A moment hierarchy for spins 5/2 on a dodecagonal prism

All 24 sites have spin s = 5/2. H = Σ J Sᵢ·Sⱼ over 36 bonds:
J = 1 on the path 1–2–…–12, the path 13–14–…–24, 1–12, 1–13, 2–14, 3–15, 4–16, 5–17, 6–18, 7–19, 8–20, 9–21, 10–22, 11–23, 12–24, 13–24
It has 4.7×10¹⁸ states and 48 site symmetries. Enclose its ground-state energy E₀.

Bounds are rounded outwards (lower ones down, upper ones up). Gaps and percentages come from the printed bounds.

Luttinger–Tisza. The matrix J has det(x − J) = x⁴(x + 3)(x + 2)²(x + 1)³(x − 1)³(x − 2)²(x − 3)(x² + 2x − 2)²(x² − 2x − 2)². Its lowest eigenvalue is −3, so J + μ ⪰ 0 for μ = 3. Then H + ½Σ μSᵢ² is a sum of squares, and E₀ ≥ −½Σ μ s(s+1) = −½(24×3×8.75) ≥ −315.00. With s² instead, unentangled states have ⟨H⟩ ≥ −225.00.

Or split H into solvable pieces and their symmetry images, and add up the minima. S(A) sums the spins on the sites A:
  0.5 S₁·S(2,12,13) ≥ −0.5×(5/2)×(15/2 + 1) = −10.625 [24 images]
Pairs in several pieces get their full J: 2×0.5 = 1 on 1–2, 1–13 (and pairs equivalent by symmetry). So E₀ ≥ −24×10.625 = −255. Luttinger–Tisza's optimum would make 0.5 S₁·S(2,12,13) ≈ −13.1, below its minimum.

Matrix-product states of spin 0 keeping 10, 30, 100 and 300 multiplets (60 s) certify E₀ ≤ −244.50, −246.94, −247.31 and −247.332. From below, minimize ⟨H⟩ over moments that obey ⟨O†O⟩ ≥ 0 for O in a growing span of operators, and two commutator conditions that any ground state meets. Quadratics are Sᵢ·Sⱼ, Sᵢ×Sⱼ and the symmetric traceless tensors SᵢᵃSⱼᵇ (also with i = j). Gaps are relative to the best trial energy, −247.332:
  the identity and the 24 spins, which is Luttinger–Tisza with the best μ (13 moments, <0.1 s): E₀ ≥ −315.00, gap 27%
  + quadratics on the 36 bonds (111 moments, 0.1 s): E₀ ≥ −248.99, gap 0.67%
  + quadratics on 84 pairs within distance 2 (307 moments, 0.3 s): E₀ ≥ −248.42, gap 0.44%
  + quadratics on all 276 pairs (935 moments, 4 s): E₀ ≥ −247.83, gap 0.20%
  + ⟨[H, Sᵢ·Sⱼ×Sₖ]⟩ = 0 (935 moments, 4 s): E₀ ≥ −247.81, gap 0.19%
  + ⟨[O†, [H, O]]⟩ ≥ 0 (935 moments, 12 s): E₀ ≥ −247.70, gap 0.15%
  + Sᵢ(Sⱼ·Sₖ) and Sᵢ·Sⱼ×Sₖ on connected sites (2036 moments, 18 s): E₀ ≥ −247.405, gap 0.030%
So −10.3086 ≤ E₀/24 ≤ −10.3055. Entanglement gains at least −225 + 247.332 = 22.332, and the enclosure's width, 0.073, is 0.33% of that.

The quadratics gain 67.17 in reaching −247.83. That bound falls to −252.89 (8% of the gain lost) without Sᵢ·Sⱼ, falls to −292.34 (66% of the gain lost) without Sᵢ×Sⱼ and barely changes without the tensors.

Uncertified mean ⟨Sᵢ·Sⱼ⟩ in the last relaxation (trial state in brackets), for 204 of the 276 pairs:
  distance 1: −6.83 (−6.83) on 24 pairs like 1–2, −6.96 (−6.96) on 12 pairs like 1–13
  distance 2: 5.69 (5.70) on 24 pairs like 1–3, 6.03 (6.03) on 24 pairs like 1–14
  distance 3: −5.39 (−5.40) on 24 pairs like 1–4, −5.68 (−5.69) on 24 pairs like 1–15
  distance 4: 5.16 (5.18) on 24 pairs like 1–5
  distance 5: −5.08 (−5.10) on 24 pairs like 1–6
  distance 6: 5.03 (5.05) on 12 pairs like 1–7
  distance 7: −5.05 (−5.07) on 12 pairs like 1–19
The pieces' gap of 3.1% arises as the trial state's unrounded correlations give 0.5 S₁·S(2,12,13) ≈ −10.31 against −10.625.

With ⟨H⟩ at most the trial energy, quadratics and commutators certify that in any ground state ⟨Sᵢ·Sⱼ⟩, averaged over the 24 pairs like 1–2, is in [−6.86, −6.79], below the unentangled limit −6.25. Likewise S(S+1) ≤ 3, so the total spin is at most 1. As no loop is frustrated, Lieb–Mattis does better, and gives exactly 0.